Glauber dynamics of the hard-core gas on the dice lattice

Every site of the dice lattice (each hub site has 6 neighbours; each rim site has 3 neighbours) has a particle (●) or none (○). A configuration's weight has a factor 0 per bond with both ends occupied, 3/2 per particle on hub sites and 1/2 per particle on rim sites. At rate 1 each site is redrawn given the rest. Bound the generator's least nonzero decay rate Δ, for all large periodic systems whose sides are multiples of 6 cells.

All bounds and ranges are rounded outwards (lower limits down, upper ones up).

Dobrushin's bound. A one-site difference between two coupled copies heals at rate 1. It spreads to a neighbour no faster than its influence, the total variation by which it changes that neighbour's law. So Δ ≥ 1 − Σ influence. Throughout, outside neighbours are treated as independent, even if shared or adjacent, which only adds cases. A site's law, as one neighbour (the partner) changes, with one row for each value of its odds:
other neighbours | odds ●:○ without the partner | P(●) if the partner is ●, ○ | influence
hub site:
●●●●● | 0:1 | 0, 0 | 0
○○○○○ | 3:2 | 0, 3/5 | 3/5
rim site:
●● | 0:1 | 0, 0 | 0
○○ | 1:2 | 0, 1/3 | 1/3
Here 1 − max(6·1/3, 3·3/5) is −1, so it fails.

Pairs. Minus the generator is a sum H of projectors hₓ = 1 − (conditional average over site x), which commute unless adjacent, so H² ≥ H + Σ{h,h′} over bonds. Also {h,h′} ≥ −c(th + h′/t) for any t > 0, with c the two sites' maximal correlation given the rest. The largest distinct values:
their odds without each other | joint weights | c²
3:2, 1:2 | [[0,3], [1,2]] | 3²/(3·3·1·5) = 1/5
So c ≤ 0.4473. Then weighting hub and rim sites 7:5 multiplies each term by the neighbour's weight over the site's, and 1 − max((30/7)·0.4473, (21/5)·0.4473) is about −0.92, so it fails.

Clusters. A semidefinite program shares the products in H² among the bonds and the connected sets of k sites, so that each set's Σb{h,h′} + Σah is ≥ 0 for every boundary. Then Δ ≥ 1 − Σa, summed over the sets that contain a site.
k | shapes | boundary cases | Δ ≥ (each a constant) | Δ ≥ (each a depends on the neighbours) | unknowns in the latter | seconds
2 | 1 | 3 | fails (≈ −0.90) | fails (≈ −0.90) | 2 | 0.01
3 | 2 | 13 | fails (≈ −0.36) | fails (≈ −0.36) | 10 | 0.02
4 | 4 | 37 | fails (≈ −0.15) | fails (≈ −0.15) | 25 | 0.05
5 | 7 | 120 | fails (≈ −0.076) | fails (≈ −0.076) | 68 | 0.3

Upper bound. Δ ≤ ⟨H²⟩/⟨H⟩ for any test function. Take Σεₓuₓ, with u = 1, 0 on ●, ○ and ε alternating in sign. With dₓ = hₓuₓ, the ratio is 1 + 2Σ_bonds Re(ε*ε′)⟨dd′⟩/Σ_sites |ε|²⟨d²⟩. Each average lies between its extremes over all boundary conditions of a surrounding patch:
patch | ⟨d²⟩ hub | ⟨d²⟩ rim | ⟨dd′⟩ | Δ ≤
9 sites (0.03 s) | 0.046 to 0.233 | 0.02 to 0.223 | 0.0045 to 0.0667 | 0.921
14 sites (0.05 s) | 0.046 to 0.189 | 0.02 to 0.171 | 0.0045 to 0.0457 | 0.899
20 sites (0.6 s) | 0.046 to 0.189 | 0.033 to 0.146 | 0.0045 to 0.0261 | 0.888
Per cell, the last is 1 + (−12·0.0045)/(0.189 + 2·0.146). So Δ ≤ 0.888, and none of these lower bounds is positive.